Is the CCSD density matrix that of any state? Thiazole (C₃H₃NS) with C1–H1 at 1.8 Å, (10e, 9o)

The model geometry is planar Cs, with these bond lengths in Å: C1–C2 1.36; C1–N 1.35; C2–S 1.72; C3–S 1.74; C3–N 1.28; C1–H1 1.07; C2–H2 1.07; C3–H3 1.07. Angles: N–C1–C2 115°, S–C2–C1 110°, H1–C1–C2 126°, H2–C2–C1 129°, H3–C3–N 124°. From there C1–H1 is set to 1.8 Å, the pieces moving rigidly. H is the Coulomb Hamiltonian of 10 electrons in the 9 natural orbitals of a ¹A′ CASSCF/6-31G solution, with 17 inner orbitals (16 a′, 1 a″) kept full. This finite model is defined by its integrals in double precision, and its lower bounds say nothing about the continuum.

Orbitals (Cs labels; main atomic weights):
1 (a″): π(C–S); S 3p 85%, C2/C3 2p 15%
2 (a′): σ(C1–C2); C2 2p 38%, C1 2p 29%, C1 2s 18%
3 (a″): π(C–C, C–N); N 2p 40%, C1 2p 35%
4 (a″): π(C1–C2, C3–N); C2 2p 36%, C3 2p 33%, C1 2p 16%
5 (a′): σ(C1–H1); H1 1s 48%, C1 2p 37%
6 (a′): σ*(C1–H1); H1 1s 52%, C1 2p 30%
7 (a″): π*(C–C, C–S, C–N); C3 2p 33%, C2 2p 30%, S 3p 12%
8 (a″): π*(C–C, C–N); C1 2p 36%, N 2p 32%, C2 2p 16%
9 (a′): σ*(C1–C2); C1 2p 31%, C2 2p 25%, C2 2s 22%

The determinant Φ with occupations |222220000⟩ lies at −567.0209 hartree. E is H's lowest singlet eigenvalue, in millihartree (mEh) from there, and −E will be called the correlation energy. Which positivity conditions do the CCSD moments break, and does that take the CCSD energy below E?

Energy bounds are rounded outwards (lower ones down, upper ones up), and the Hartree–Fock, MP2, CCSD and CCSD(T) energies towards E. The bounds' gaps, and the percentages that follow, come from the printed numbers.

⟨H⟩ is linear in the one- and two-electron density matrices (the moments), so its minimum under conditions that every state obeys is a lower bound, here certified in interval arithmetic. The minimizing moments are called the optimum. With annihilators a, occupations n = a†a and their total N, ⟨B†B⟩ ≥ 0 for any linear combination B of monomials aa (D), a†a† (Q) or a†a (G). For aaa (T1) or a†aa (T2), the three-electron terms cancel in ⟨B†B + BB†⟩ ≥ 0. The moments are spin-invariant, and obey the sum rules ⟨X(N − 10)⟩ = ⟨XS_z⟩ = 0 for X = 1 or a†a.

Full CI (2,676 ¹A′ functions) gives a state Ψ with the leading weights |222220000⟩ 0.847, |222202000⟩ 0.058, |221120110⟩ 0.026, |222020200⟩ 0.021, |220220020⟩ 0.0080, |222020020⟩ 0.0046. Ψ proves E ≤ −142.789 and is numerically exact, so a lower bound's gap to that is its own slack. MP2, CCSD (iterated from the CISD amplitudes) and CCSD(T) are floating-point values for the same H, on the restricted Hartree–Fock solution that Φ relaxes to. Its HOMO–LUMO gap is 0.52 hartree. In mEh from Φ, it lies at −0.641, MP2 at −96.653, CCSD at −141.490 and CCSD(T) at −142.432.

The CCSD moments are symmetrized matrix elements between its left (Λ) and right states. They obey the sum rules and give its energy, but since the two states differ, squares need not be positive. Like the optima, they are uncertified. In this selection, n with no arrow counts both spins, and S is an orbital's spin.
rounded mean of | Ψ | CCSD | DQG+T1+T2 | DQG
n₁ | 1.995 | 1.996 | 1.995 | 1.990
n₂ | 1.981 | 1.982 | 1.981 | 1.977
n₃ | 1.936 | 1.937 | 1.935 | 1.926
n₄ | 1.902 | 1.903 | 1.901 | 1.883
n₅ | 1.862 | 1.864 | 1.861 | 1.856
n₆ | 0.139 | 0.137 | 0.140 | 0.155
n₇ | 0.096 | 0.095 | 0.097 | 0.111
n₈ | 0.071 | 0.069 | 0.072 | 0.080
n₉ | 0.018 | 0.018 | 0.019 | 0.022
a†₆↑a†₆↓a₅↓a₅↑ | −0.244 | −0.243 | −0.244 | −0.249
a†₇↑a†₇↓a₄↓a₄↑ | −0.147 | −0.150 | −0.148 | −0.170
a†₈↑a†₈↓a₃↓a₃↑ | −0.095 | −0.096 | −0.095 | −0.123
S₇·S₈ | −0.018 | −0.018 | −0.018 | −0.007
S₃·S₄ | −0.018 | −0.018 | −0.018 | −0.010

An eigenvalue is the least value of a condition's mean square over B with coefficients of norm 1. For the CCSD moments:
condition | eigenvalue | its operator B
D | −0.00035 | 0.51 a₈↓a₇↑ − 0.51 a₈↑a₇↓ − 0.49 a₆↓a₆↑ + 0.43 a₈↓a₈↑ + 0.15 a₇↓a₇↑ + …
Q | −0.00041 | 0.54 a†₃↑a†₄↓ − 0.54 a†₃↓a†₄↑ − 0.46 a†₅↑a†₅↓ + 0.37 a†₃↑a†₃↓ + 0.15 a†₄↑a†₄↓ + …
G | −0.00053 | 0.39 a†₅↑a₆↑ − 0.39 a†₅↓a₆↓ + 0.38 a†₄↑a₈↑ − 0.38 a†₄↓a₈↓ + 0.38 a†₃↑a₇↑ + …
T1 | −0.00027 | 0.65 a₈↑a₇↓a₁↑ − 0.62 a₈↓a₇↑a₁↑ − 0.32 a₇↓a₇↑a₁↑ + 0.16 a₈↓a₈↑a₄↑ + 0.12 a₈↓a₇↑a₃↑ + …
T2 | −0.0011 | 0.51 n₆↑a₅↑ + 0.51 n₆↓a₅↑ − 0.41 n₅↓a₅↑ − 0.36 a†₅↓a₆↓a₆↑ + 0.12 n₉↑a₅↑ + …

CCSD violates D, for example on orbitals 5 [σ(C1–H1)], 6 [σ*(C1–H1)] and 9 [σ*(C1–C2)]. Take B₁ = a₅↓a₅↑, B₂ = a₆↓a₆↑ and B₃ = a₉↓a₆↑.
rounded mean of | Ψ | CCSD
B₁†B₁ = n₅↑n₅↓ | 0.92666 | 0.92752
B₂†B₂ = n₆↑n₆↓ | 0.06454 | 0.06363
B₃†B₃ = n₆↑n₉↓ | 0.00123 | 0.00057
B₁†B₂ = a†₅↑a†₅↓a₆↓a₆↑ | −0.24368 | −0.24277
B₁†B₃ = a†₅↑a†₅↓a₉↓a₆↑ | −0.00704 | −0.00735
B₂†B₃ = n₆↑a†₆↓a₉↓ | 0.00152 | 0.00163
For B = 4B₁ + 15B₂ + 8B₃, the last column gives ⟨B†B⟩ = 16×0.92752 + 225×0.06363 + 64×0.00057 − 120×0.24277 − 64×0.00735 + 240×0.00163 = −0.01805, against 0.09942 in Ψ.

CCSD violates Q, for example on orbitals 3 [π(C–C, C–N)], 4 [π(C1–C2, C3–N)], 7 [π*(C–C, C–S, C–N)] and 8 [π*(C–C, C–N)]. Take B₁ = a†₇↑a†₈↑ and B₂ = a†₃↑a†₄↑.
rounded mean of | Ψ | CCSD
B₁†B₁ = (1−n₇↑)(1−n₈↑) = 1 − n₇↑ − n₈↑ + n₇↑n₈↑ | 0.91974 | 0.91939
B₂†B₂ = (1−n₃↑)(1−n₄↑) = 1 − n₃↑ − n₄↑ + n₃↑n₄↑ | 0.00278 | 0.00137
B₁†B₂ = a₈↑a₇↑a†₃↑a†₄↑ = a†₃↑a†₄↑a₈↑a₇↑ | −0.03591 | −0.03622
In the last column the cross term's size exceeds the Cauchy–Schwarz limit √(0.91939×0.00137) = 0.03549. For B = B₁ + 23B₂, ⟨B†B⟩ = 0.91939 + 529×0.00137 − 46×0.03622 = −0.02200, against 0.73850 in Ψ.

CCSD violates T1, for example on orbitals 1 [π(C–S)], 3 [π(C–C, C–N)], 4 [π(C1–C2, C3–N)], 7 [π*(C–C, C–S, C–N)] and 8 [π*(C–C, C–N)]. Take B₁ = a₄↑a₃↑a₁↑ and B₂ = a₈↑a₇↑a₁↑ (braces are anticommutators).
rounded mean of | Ψ | CCSD
{B₁†, B₁} = n₁↑n₃↑n₄↑ + (1−n₁↑)(1−n₃↑)(1−n₄↑) = 1 − n₁↑ − n₃↑ − n₄↑ + n₁↑n₃↑ + n₁↑n₄↑ + n₃↑n₄↑ | 0.91967 | 0.91930
{B₂†, B₂} = n₁↑n₇↑n₈↑ + (1−n₁↑)(1−n₇↑)(1−n₈↑) | 0.00280 | 0.00139
{B₁†, B₂} = [n₁↑ + (1−n₁↑)]a†₃↑a†₄↑a₈↑a₇↑ = a†₃↑a†₄↑a₈↑a₇↑ | −0.03591 | −0.03622
In the last column the cross term's size exceeds the Cauchy–Schwarz limit √(0.91930×0.00139) = 0.03575. For B = B₁ + 24B₂, ⟨B†B + BB†⟩ = 0.91930 + 576×0.00139 − 48×0.03622 = −0.01862, against 0.80879 in Ψ.

The lower bounds L are:
conditions | L | gap over −E | seconds
DQ | −716.327 | 402% | 0.7
DQG | −158.786 | 11% | 1.0
DQG+T1 | −148.479 | 4.0% | 1.6
DQG+T1+T2 | −143.435 | 0.45% | 20
Each comes with an identity ⟨H⟩ − L = a sum of squares, which holds for any moments that obey the sum rules. Split by condition, the certificates found give, in mEh:
certificate | moments | D | Q | G | T1 | T2 | rounding | ⟨H⟩ − L
DQ | Ψ | 117.120 | 456.417 | – | – | – | 0.001 | 573.538
DQ | CCSD | 117.126 | 457.711 | – | – | – | 0.000 | 574.837
DQG | Ψ | 1.451 | 3.229 | 11.315 | – | – | 0.002 | 15.997
DQG | CCSD | 1.396 | 3.231 | 12.669 | – | – | 0.000 | 17.296
DQG+T1 | Ψ | 0.065 | 0.334 | 2.182 | 3.108 | – | 0.001 | 5.690
DQG+T1 | CCSD | 0.010 | 0.260 | 3.559 | 3.160 | – | 0.000 | 6.989
DQG+T1+T2 | Ψ | 0.017 | 0.021 | 0.208 | 0.012 | 0.386 | 0.002 | 0.646
DQG+T1+T2 | CCSD | 0.015 | 0.026 | 0.696 | 0.018 | 1.190 | 0.000 | 1.945

CCSD is at least 1.299 mEh above E (about 0.91% of −E), although no state has its moments. CCSD(T) is at least 0.357 mEh above E (about 0.25% of −E). MP2 is at least 46.136 mEh above E (about 32% of −E).